A stack of three layers of electrons and holes

Fermions with the Coulomb interaction fill parallel planes, each with density 1/(πr_s²) and a neutralizing background in that plane, with no tunnelling. In Hartree units, we bound the ground-state energy per particle, ε, for d = 0.5, 1 and 2.

Layer | Height z | Charge | r_s | Flavours | Mass
1 | 0 | −1 | 0.8 | 2 | 1
2 | d | 1 | 1.5 | 6 | 1
3 | 2d | 1 | 0.8 | 6 | 1

Bounds on ε are rounded outwards (lower ones down, upper ones up). Gaps and the trial's gain come from the printed numbers.

A layer with ν flavours has kinetic energy at least t = 1/(ν m r_s²), and its Fermi sea has the exchange energy −8/(3π√ν r_s). From above, each layer is independently a sea, a polarized sea or a crystal (a polarized determinant of Gaussians on a triangular lattice). Let x be its share of the particles.

Layer | Share x | t | Exchange | Best state | Kinetic | Potential
1 | 225/514 | 0.7812 | −0.750 | sea | 0.7813 | −0.7503
2 | 64/514 | 0.0741 | −0.231 | sea | 0.0741 | −0.2310
3 | 225/514 | 0.2604 | −0.433 | sea | 0.2604 | −0.4332
So Σxt = 0.4652 and ε ≤ −0.081.

From below (Onsager, Lieb–Narnhofer), smear each charge of layer i, and its background, over a ball of radius Rᵢ, and let zᵢⱼ be the layers' distances. By Newton's theorem that can only lower repulsion, and leaves attraction alone if Rᵢ + Rⱼ ≤ zᵢⱼ. The smeared energy is positive, once the self-energies 3x/(5R) are added. A sheet's potential is −2πn|z|, so unsmearing the backgrounds costs xᵢ⟨|zᵢⱼ + h − h′| − zᵢⱼ⟩/r_s,j² for each ordered pair of layers, h and h′ being heights in their balls. Within a layer that's 18xR/(35r_s²). For hollow shells 3/5 and 18/35 become 1/2 and 2/3.

d = 0.5 | 1 | 2 | 3
R | 0.315 | 0.185 | 0.685
R/r_s | 0.39 | 0.12 | 0.86
self-energy | 0.8338 | 0.4038 | 0.3834
own background | 0.1108 | 0.0053 | 0.2410
Opposite charges about touch for 1–2 (0.315 + 0.185 ≤ 0.5) and 1–3 (0.315 + 0.685 ≤ 1). The overlap 2–3 (0.185 + 0.685 > 0.5) costs 0.0038. So ε ≥ 0.4652 − 1.6210 − 0.3571 − 0.0038, which certifies −1.517.

d = 1 | 1 | 2 | 3
R | 0.59 | 0.41 | 0.86
R/r_s | 0.74 | 0.27 | 1.1
self-energy | 0.4452 | 0.1822 | 0.3054
own background | 0.2075 | 0.0117 | 0.3025
Opposite charges about touch for 1–2 (0.59 + 0.41 ≤ 1). The overlap 2–3 (0.41 + 0.86 > 1) costs 0.0001. So ε ≥ 0.4652 − 0.9328 − 0.5217 − 0.0001, which certifies −0.990.

d = 2 | 1 | 2 | 3
R | 0.83 | 1.17 | 0.86
R/r_s | 1.0 | 0.78 | 1.1
self-energy | 0.3164 | 0.0639 | 0.3054
own background | 0.2920 | 0.0333 | 0.3025
Opposite charges about touch for 1–2 (0.83 + 1.17 ≤ 2). The overlap 2–3 costs less than 0.0001. So ε ≥ 0.4652 − 0.6857 − 0.6278 − 0.0001, which certifies −0.849.

ε ≥ | d = 0.5 | d = 1 | d = 2
equal shells | −1.773 (R = 0.25) | −1.010 (R = 0.5) | −0.913 (R = 0.73)
unequal shells | −1.360 | −0.971 | −0.895
unequal balls | −1.517 | −0.990 | −0.849
best gap/0.546, the trial's gain over Σxt | 234% | 163% | 141%